Weighted clusters for the SU(4) Heisenberg model on the line graph of the PtS net, J = (1, 1, 1, 1, 1)

SU(4) spins, each with four colours, sit on the infinite line graph of the PtS net (a site on each of its bonds, with two sites joined if those bonds meet). Its 3D cell has eight sites (A1 to A8), and A4(0,1,0) is A4 shifted by (0,1,0) cells. Each cell's 24 bonds form five symmetry classes:
class 1, J₁ = 1: A1–A2, A3–A4, A5–A8, A6–A7 (making dimers)
class 2, J₂ = 1: A1–A4(0,1,0), A2–A3(0,1,0), A5–A6, A7–A8 (making dimers)
class 3, J₃ = 1: A1–A3(0,1,0), A2–A4(0,1,0), A5–A7, A6–A8 (making dimers)
class 4, J₄ = 1: A1–A6(1,0,1), A1–A8(0,0,1), A2–A5, A2–A7(1,0,0), A3–A6(1,0,1), A3–A8(0,0,1), A4–A5, A4–A7(1,0,0) (making squares)
class 5, J₅ = 1: A1–A3, A2–A4, A5–A7(1,0,0), A6–A8(−1,0,0) (making dimers)
H = Σ J Pᵢⱼ counts each bond once. Pᵢⱼ swaps two sites' colours. Bound the ground-state energy per site, e.

Bounds are rounded outwards (lower ones down, upper ones up), and a tiny safety margin can shift even round values. Gaps and percentages come from the printed numbers.

Let p₁, p₂, p₃, p₄, p₅ be the means of ⟨P⟩ over each class. Then e = 0.5 p₁ + 0.5 p₂ + 0.5 p₃ + p₄ + 0.5 p₅. The contents of Young diagrams with at most four rows show p₁ + p₂ + p₃ + 2p₄ + p₅ ≥ −3 on a six-arm star (A1, A2, A3, A3(0,1,0), A4(0,1,0), A8(0,0,1), A6(1,0,1)). Multiplying by 0.5 gives e ≥ −1.5000.

Any state bounds e from above. These repeat a unit along the given cell vectors, perhaps with commuting or disjoint gates on top, so that interval arithmetic can evaluate them on the infinite lattice.
optimized unit | repeated by | e ≤
eight unentangled spins | (1,0,0) (0,1,0) (0,0,1) | 10⁻⁶
two 8-site clusters | (1,1,0) (1,−1,0) (0,0,1) | −1.1597
two 8-site clusters joined by eight 2-site gates | (1,1,0) (1,−1,0) (0,0,1) | −1.1597

For Anderson's cluster bound, spread one cell's total couplings, 4 for p₁, 4 for p₂, 4 for p₃, 8 for p₄ and 4 for p₅, over the matching terms in a cluster, to make an operator W. Averaged over its symmetry copies, ⟨W⟩ = 8e in the ground state, so e ≥ λ/8 for its lowest eigenvalue λ. The weights can be tuned, and other terms added with weights that cancel over equivalent places, since neither changes that average. These are four of 20 clusters tried with tuned weights, each the best trade-off of bound and simplicity in its size range, except II, picked as a weaker contrast:
I, A1 with its six neighbours: A1, A2, A3(0,1,0), A4(0,1,0), A3, A8(0,0,1), A6(1,0,1)
II, a triangle with four of its ten neighbours: A1, A3, A8(0,0,1), A2, A4, A2(0,−1,0), A4(0,1,0)
III, A1 with its six neighbours and two further sites: A1, A2, A3(0,1,0), A4(0,1,0), A3, A4, A8(0,0,1), A6(1,0,1), A1(0,1,0)
IV, a class-1 bond with its eight neighbours: A1, A2, A3(0,1,0), A4(0,1,0), A3, A4, A5, A7(1,0,0), A8(0,0,1), A6(1,0,1)

The table has certified lower bounds on e, with the number of free weights in brackets. The gap is from a row's best bound to the best trial state's energy, relative to 1.9097, that state's depth below the infinite-temperature energy 0.75.
cluster | sites | bonds by class | equal weights | tuned weights | added pair terms | added three-site terms | gap | seconds
I | 7 | 2+2+2+4+2 | −2.2501 | −1.5001 (5) | none free | −1.5001 (10) | 18% | 0.3
II | 7 | 2+2+2+2+2 | −2.2237 | −2.2120 (1) | none free | −2.2120 (2) | 55% | 0.3
III | 9 | 3+2+2+4+4 | −2.1141 | −1.5001 (8) | −1.5001 (15) | not run | 18% | 2
IV | 10 | 3+2+2+8+4 | −2.0087 | −1.4963 (4) | −1.4881 (5) | not run | 17% | 6
On IV, tuned weights close 60% of the gap from −2.0087 and added pair terms 0.97%.

Number the sites of I from 1 to 7. Each row's terms share its weight evenly.
for | terms | equal weight | mean in a ground state of that W | tuned weight
p₁ | 1–2 | 2 | −0.500 | 4
p₁ | 3–4 | 2 | −1.000 | 0
p₂ | 1–4 | 2 | −0.500 | 4
p₂ | 2–3 | 2 | −1.000 | 0
p₃ | 1–3 | 2 | −0.500 | 4
p₃ | 2–4 | 2 | −1.000 | 0
p₄ | 1–6, 1–7 | 4 | −0.500 | 8
p₄ | 5–6, 5–7 | 4 | −1.000 | 0
p₅ | 1–5 | 2 | −0.500 | 4
p₅ | 6–7 | 2 | −1.000 | 0
Equal weights let p₄ be −1.000 on 5–6 but −0.500 on the equivalent 1–6. Tuning gives these two terms the weights 0 and 4.0, and both means become −0.497 in a mixture of the tuned W's lowest states. For the Young diagrams [2,2,2,1], [3,2,1,1], [4,1,1,1], [3,3,1], [4,2,1], W's lowest levels are −12.0000, −12.0000, −12.0000, −8.0000, −8.0000, and no other sector goes below the least of them. With these rounded weights, interval Cholesky factorization proves W ≥ −12.0001, so e ≥ −1.5001.

The best lower bound is the table's entry for IV with added pair terms, whose certificate isn't printed. So −1.4881 ≤ e ≤ −1.1597, which is 1.1597 to 1.4881 below the unentangled state's 0.
uncertified mean | optimum of cluster IV | best trial state | difference × coefficient in e
p₁ | −0.3620 | −0.9680 | −0.3030
p₂ | −0.5048 | −0.9794 | −0.2373
p₃ | −0.5048 | −0.9794 | −0.2373
p₄ | −0.5421 | 0.2500 | 0.7921
p₅ | −0.5202 | 0.1073 | 0.3138
The last column adds up to 0.3283, which differs from cluster IV's gap of 0.3284 owing to rounding.

Retuning cluster I, without added terms, at other values of J₄ gives these bounds, beside some of its uncertified means:
J₄ | e ≥ | p₄
0.25 | −1.4507 | 0.15
0.5 | −1.4283 | 0.03
0.75 | −1.4403 | −0.13
1.25 | −1.6783 | −0.79
1.5 | −1.8853 | −0.86
2 | −2.3303 | −0.91
Used as a trial state at another J₄, the original ground state has energy e + (p₄)(J₄ − 1), which can't be below that row's bound. Since e ≤ −1.1597, J₄ = 0.25 gives p₄ ≤ (−1.4507 + 1.1597)/(−0.75) ≤ 0.388.